Lower bounds from smaller clusters, for charges (−2, +5, −1, −2) of masses (1.5, 1, 1, 1) in a plane

Four point charges move in a continuous plane, with H = Σ pᵢ²/2mᵢ + Σᵢ<ⱼ qᵢqⱼ/rᵢⱼ and ħ = 1. Particles 1 to 4 have charges −2, +5, −1, −2 and masses 1.5, 1, 1, 1. E is the bottom of the spectrum, at zero total momentum. Labels such as 12 name groups of particles. Bound E by splitting H.

Bounds are rounded outwards (lower ones down, upper ones up), with each ν in the sums over pairs rounded down. Gaps, and percentages of them, come from the printed numbers.

If H is split into pieces, E is at least the sum of their ground energies. An attraction −g/r with kinetic energy νk²/2, where the momentum k is conjugate to the separation, has the ground energy −2g²/ν. An isolated pair has ν = 1/mᵢ + 1/mⱼ:
attracting pairs | g | ν | energy alone
12 | 10 | 5/3 | −120
23 | 5 | 2 | −25
24 | 10 | 2 | −100

Drop the repulsions (13, 14, 34) and divide each particle's kinetic energy equally among its attractions. Rounded down, the pairs get ν₁₂ = 1; ν₂₃ = ν₂₄ = 4/3, so E ≥ −2[100/1 + 25/(4/3) + 100/(4/3)] = −387.50. Better, particle 2 gives 0.67 to 12 and 0.33 to 24. Then ν₁₂ = 1.336; ν₂₃ = 1; ν₂₄ = 1.33, and E ≥ −2[100/1.336 + 25/1 + 100/1.33] ≥ −350.08.

At zero total momentum p₁ can be eliminated, and any combination Σcₙpₙ with cⱼ − cᵢ = 1 (and c₁ = 0) is conjugate to the separation of i and j. A semidefinite program picks
k₁₂ = p₂ + 0.557p₃ + 0.655p₄, ν₁₂ = 1.533
k₂₃ = −0.115p₂ + 0.885p₃ + 0.002p₄, ν₂₃ = 1.505
k₂₄ = −0.251p₂ + 0.077p₃ + 0.749p₄, ν₂₄ = 1.796
To three decimals, Σνk² is 1.666p₂² + 1.665p₃² + 1.665p₄² + 1.332p₂·p₃ + 1.332p₂·p₄ + 1.331p₃·p₄, and twice the kinetic energy is 1.667p₂² + 1.667p₃² + 1.667p₄² + 1.333p₂·p₃ + 1.333p₂·p₄ + 1.333p₃·p₄. Unrounded, the latter minus the former is positive semidefinite. So E ≥ −2[100/1.533 + 25/1.505 + 100/1.796] ≥ −275.05.

A triple can also keep part of a repulsion. Each takes a positive part of the kinetic form, which fixes its three ν (rounded here, with their shares of the isolated values; the rest of each is spent in triples that lack that pair). Its energy is at least inf (hφ)/φ for its Hamiltonian h and any φ > 0 (Barta). Here log φ is a polynomial of 255 terms in compactified distances, and Bernstein expansions verify the infimum. With optimized shares:
123: potential −1.6/r₁₂ − 2.5/r₂₃ + 2/r₁₃, with ν₁₂ = 0.2696 (16%), ν₂₃ = 0.8076 (40%), ν₁₃ = 0.4987 (30%). Its pair 12 alone would have −18.99, and the triple is above −20.993.
124: potential −8.4/r₁₂ − 7.9/r₂₄ + 4/r₁₄, with ν₁₂ = 1.389 (83%), ν₂₄ = 1.544 (77%), ν₁₄ = 1.163 (70%). Its pair 12 alone would have −101.6, and the triple is above −141.635.
234: potential −2.5/r₂₃ − 2.1/r₂₄ + 2/r₃₄, with ν₂₃ = 0.8524 (43%), ν₂₄ = 0.4439 (22%), ν₃₄ = 0.6465 (32%). Its pair 24 alone would have −19.87, and the triple is above −21.902.
So E ≥ −20.993 − 141.635 − 21.902 ≥ −184.53.

From above, 200 correlated Gaussians give E ≤ −181.35, in ball arithmetic. Relative to that energy:
pieces | E ≥ | gap | seconds
pairs, equal shares | −387.50 | 114% | –
pairs, tuned shares | −350.08 | 93% | –
pairs, mixed momenta | −275.05 | 52% | 0.03
triples | −184.53 | 1.8% | 89
Thus −184.53 ≤ E ≤ −181.35, from the row for triples. Triples close 97% of the gap that pairs leave.

The rest is uncertified. The triples' own trial energies add up to −183.32, so up to about 38% of their gap comes from bounding them, and the rest from the splitting. With the repulsions dropped, the best triples would give about −270. In the Gaussian state the repulsion is 8.62 (13), 46.4 (14) and 8.14 (34), or 67% of the pairs' gap of 93.70. Each triple's mean in that state exceeds its bound. The last column is the loss, relative to |E|, of the best splitting without that triple and its copies.
triple | mean | excess, over all copies | loss without it
123 | −19.974 | 1.019 | 7.4%
124 | −140.506 | 1.129 | 32%
234 | −20.878 | 1.024 | 6.4%

The relaxations' optimal ⟨1/r⟩, beside the Gaussian state's:
pairs | coupling | pairs' optimum | triples' optimum | Gaussians
12 | −10 | 26.1 | 22 | 22.5
13 | +2 | dropped | 4.7 | 4.31
14 | +4 | dropped | 11 | 11.6
23 | −5 | 13.3 | 6.1 | 4.83
24 | −10 | 22.3 | 18 | 17.7
34 | +2 | dropped | 4.2 | 4.07